Random isotopes in a harmonic sodalite net: the zero-point energy

Atoms of mass 1 on the infinite sodalite net (the corners and edges of space-filling truncated octahedra) have one displacement x each. A site has 4 neighbours. A bond costs ½K(x_i − x_j)², with K = 1. Independently, with probability 2/3, each atom has its mass multiplied by 9.
Bound the quantum ground-state energy per atom, e, with ħ = 1.

Bounds and ranges, including those in percent, are rounded outwards (lower ends down, upper ends up). Gaps and other percentages come from the printed bounds.

Let ξ = 1 or 1/9 be the factor on an atom's inverse mass, so that ξ_k = ⟨ξᵏ⟩ = 11/27, 83/243, 731/2187, 6563/19683, 59051/177147. With D the force-constant matrix in mass-weighted coordinates, e = ½ tr √D per atom. This is 0.96050 to 0.96058 if every ξ = 1, and 0.32016 to 0.32020 if every ξ = 1/9. It is jointly concave in the ξ's and, as a trace norm, jointly convex in their square roots. By Jensen's inequality, the uniform crystal with ξ = 11/27 gives e ≤ 0.6132, and that with ξ = 25/81 = ⟨√ξ⟩² gives e ≥ 0.5336. The latter is also the energy of two pure domains, up to rounding.

At most μ₀ = 1 mode per atom can have ω > 0. The moments μ_k = tr Dᵏ per atom are sums over closed walks on the atoms. Staying has the weight 4/m, and stepping along a bond −K/m. Using one atom j times brings a factor ξ_j:
μ₁ = 4ξ₁ = 44/27
μ₂ = 16ξ₂ + 4ξ₁² = 4468/729
μ₃ = 64ξ₃ + 48ξ₁ξ₂ = 20464/729
μ₄ = 256ξ₄ + 256ξ₁ξ₃ + 132ξ₂² + 24ξ₁²ξ₂ + 4ξ₁⁴ ≈ 137.0909
μ₅ = 1024ξ₅ + 1280ξ₁ξ₄ + 1360ξ₂ξ₃ + 240ξ₁²ξ₃ + 240ξ₁ξ₂² + 80ξ₁³ξ₂ ≈ 697.0621

Now 2e sums ω over the modes, and μ_k sums ω²ᵏ. By Hölder's inequality, e ≤ ½√(μ₀μ₁) ≤ 0.6383 and e ≥ ½√(μ₁³/μ₂) ≥ 0.4201. Polynomials that are nonnegative for ω ≥ 0 and have no odd power beyond ω, summed over the modes, do better:
(ω − 1)²(ω − 2)²(ω² + 6ω + 11) = ω⁶ − 12ω⁴ + 75ω² − 108ω + 44 ≥ 0, so 216e ≤ 44μ₀ + 75μ₁ − 12μ₂ + μ₃, or e ≤ 0.5591.
ω(ω − 1.5)²(ω − 2)²(244ω³ + 1708ω² + 4309ω + 4116) = 244ω⁸ − 3194ω⁶ + 16155.25ω⁴ − 47655ω² + 37044ω ≥ 0, so 74088e ≥ 47655μ₁ − 16155.25μ₂ + 3194μ₃ − 244μ₄, or e ≥ 0.4704.

Such polynomials with n double roots need the moments up to μ_2n, and the best roots are Gauss nodes. The moments are exact, from an expansion in the fluctuations of ξ with the listed number of terms.
n | μ_2n/μ_(2n−1) | terms | e ≥ | e ≤ | gap/upper bound | seconds from n − 1 to n
2 | 4.88 | 111 | 0.483 | 0.550 | 12% | 0.003
3 | 5.25 | 669 | 0.5192 | 0.5415 | 4.1% | 0.005
4 | 5.50 | 3778 | 0.5281 | 0.5396 | 2.1% | 0.02
5 | 5.69 | 20668 | 0.5307 | 0.5383 | 1.4% | 0.08
6 | 5.83 | 111479 | 0.5331 | 0.5376 | 0.84% | 0.4
8 | 6.02 | 3160745 | 0.53549 | 0.53721 | 0.32% | 17
In all, 0.53549 ≤ e ≤ 0.53721.

The random mixture lies 0.3% to 0.7% above two pure domains, so zero-point motion strictly favours demixing. At other probabilities, with n = 7 or the domains for the lower bound:
probability | μ₁ | μ₂ | e ≥ | e ≤ | excess over domains
0.1 | 164/45 | 17.740 | 0.89701 | 0.89815 | 0.05% to 0.19%
0.25 | 28/9 | 1172/81 | 0.80192 | 0.80372 | 0.1% to 0.5%
0.5 | 20/9 | 28/3 | 0.64185 | 0.64451 | 0.2% to 0.7%
0.75 | 4/3 | 124/27 | 0.48093 | 0.48346 | 0.1% to 0.7%
0.9 | 0.8 | 436/225 | 0.38419 (domains) | 0.38584 | at most 0.43%